Enclosing the natural occupation numbers of diphosphane

Diphosphane, H₄P₂, has the SMILES PP, whose order numbers its heavy atoms. The conformer taken has these (x, y, z) in Å and their images under x → −x and (y, z) → (−y, −z): P1 (0, −0.06, −1.09), H on P1 (−1.03, 0.91, −1.25). Ĥ is the Coulomb Hamiltonian of 10 electrons (24 more are frozen) in 9 orbitals: 2au² 2bg² 6ag² 6bu² 7ag² of Hartree–Fock (RHF) in cc-pVDZ, and the span of their 4 most occupied MP2 natural virtuals. Its rounded integrals define a finite-basis problem, not the continuum one. Energies are in mEh, with totals counted from E(RHF) = −683.792 Eh. The Fock levels are 2au −554 (53% on H), 2bg −495 (64% on H), 6ag −462, 6bu −449, 7ag −337, 7bu 254, 3au 270 (47% on H), 3bg 289 and 8ag 412. Percentages are uncertified weights of orbitals on atoms (all H together) and, below, of vectors in excitations i → a of the RHF determinant (only the largest are listed).

ψ is the lowest of 1368 ¹Ag states (in C₂h), and n₁ ≥ … ≥ n₉ are the eigenvalues of its spin-summed one-electron density matrix. Given sharp floors L under its energy and β under the next level, bound them from the energies E and occupations of trial states φ: configuration interaction truncated by excitation rank. Bounds are rounded outwards. Widths are taken from the printed bounds; other table entries, intermediate steps and diagnostics use unrounded values.

As an exception, sums of occupations come from their rounded bounds. The margin (±) from Weyl's inequality is rounded up.

The second ¹Ag level (75% 6bu → 7bu), rounded down, is β = 379. A verified Cholesky factorization of Ĥ − β plus a rank-one term proves that only ψ lies below it (this step needs the whole matrix, and is not timed below). A converged Temple bound gives L ≈ −50.5294. By Eckart, the angle between φ and ψ has sin²θ ≤ (E − L)/(β − L). Half of any orbital's occupation is a probability, sin²α, and no measurement separates two states by more than their angle, so α moves by at most θ. By min–max this holds for each n_k.

CISD lies 1.7384 above L, so θ ≤ arcsin √(1.7384/429.529) ≈ 0.06367. Its n₆ = 0.0288 has α = 0.1204, so ψ's lies between 2 sin²(0.1204 − θ) and 2 sin²(0.1204 + θ), in [0.006, 0.067]. Its n₅ = 1.9717 has α = 1.4516, so ψ's lies between 2 sin²(1.4516 − θ) and 2 sin²(1.4516 + θ), in [1.933, 1.994]. Weyl's inequality with the trace distance gives only n₆ = 0.0288 ± 0.128, which does not even prove it positive. The last column divides by the uncertified true n₆ = 0.0320.
φ | dimension | ms to find φ | E − L | θ ≤ | true θ (uncertified) | n₅ of φ | of ψ | n₆ of φ | of ψ | width/n₆
RHF | 1 | <0.1 | 50.5 | 0.351 | 0.23 | 2 | [1.764, 2] | 0 | [0, 0.236] | 7.4
CISD | 66 | 0.4 | 1.74 | 0.0637 | 0.032 | 1.9717 | [1.933, 1.994] | 0.0288 | [0.006, 0.067] | 1.9
CISDT | 276 | 3 | 1.53 | 0.0598 | 0.029 | 1.9714 | [1.936, 1.993] | 0.0292 | [0.007, 0.065] | 1.8
CISDTQ | 717 | 30 | 0.0201 | 0.00685 | 0.0027 | 1.9686 | [1.9651, 1.9720] | 0.0319 | [0.0285, 0.0355] | 0.22
CISDTQ5 | 1116 | 110 | 0.0142 | 0.00576 | 0.0022 | 1.9686 | [1.9656, 1.9714] | 0.0319 | [0.0291, 0.0349] | 0.18
CISDTQ56 | 1322 | 190 | 6.58×10⁻⁵ | 0.000392 | 0.00013 | 1.9685 | [1.96835, 1.96875] | 0.0320 | [0.03178, 0.03218] | 0.013

With CISDTQ56's θ ≤ 0.000392:
occupation | φ's natural orbital | in φ | α | in ψ
n₁ | 100% 2bg | 1.98750 | 1.49167 | [1.98738, 1.98763]
n₂ | 100% 2au | 1.98641 | 1.48828 | [1.98628, 1.98655]
n₃ | 100% 6ag | 1.98179 | 1.47522 | [1.98163, 1.98194]
n₄ | 100% 6bu | 1.97440 | 1.45741 | [1.97422, 1.97458]
n₅ | 100% 7ag | 1.96855 | 1.44506 | [1.96835, 1.96875]
n₆ | 100% 7bu | 0.03198 | 0.12679 | [0.03178, 0.03218]
n₇ | 100% 3au | 0.02817 | 0.11897 | [0.02798, 0.02836]
n₈ | 100% 3bg | 0.02569 | 0.11359 | [0.02551, 0.02588]
n₉ | 100% 8ag | 0.01550 | 0.08816 | [0.01536, 0.01565]

The weak occupations, from n₆ on, add up to [0.1006, 0.1021], while 10 less the others gives [0.1005, 0.1022]. Between 0.02 and 1.98, a common rule for choosing active orbitals, lie n₄ to n₈, and provably no others. Lowering L by 0.1 would widen n₆ to [0.024, 0.041], by 1 to [0.012, 0.061] and by 10 to [0, 0.151].

Varying P1–P2 (moving its two sides rigidly), with new orbitals, CISDTQ56 gives:
P1–P2 | E − L | β − L | θ ≤ | n₅ of φ | of ψ | n₆ of φ | of ψ
1.90 Å | 6.53×10⁻⁵ | 467 | 0.000374 | 1.9716 (7ag) | [1.97141, 1.97178] | 0.0292 (3au) | [0.02905, 0.02942]
2.18 Å | 6.58×10⁻⁵ | 430 | 0.000392 | 1.9685 (7ag) | [1.96835, 1.96875] | 0.0320 (7bu) | [0.03178, 0.03218]
2.60 Å | 9.11×10⁻⁵ | 294 | 0.000557 | 1.9386 (7ag) | [1.93819, 1.93897] | 0.0641 (7bu) | [0.06366, 0.06445]
2.90 Å | 0.000144 | 223 | 0.000804 | 1.8793 (7ag) | [1.8785, 1.8802] | 0.1226 (7bu) | [0.1218, 0.1234]
3.50 Å | 0.000326 | 151 | 0.00147 | 1.6519 (7ag) | [1.6496, 1.6542] | 0.3489 (7bu) | [0.3466, 0.3512]

So n₆ rises at each step from 1.90 Å to 3.50 Å.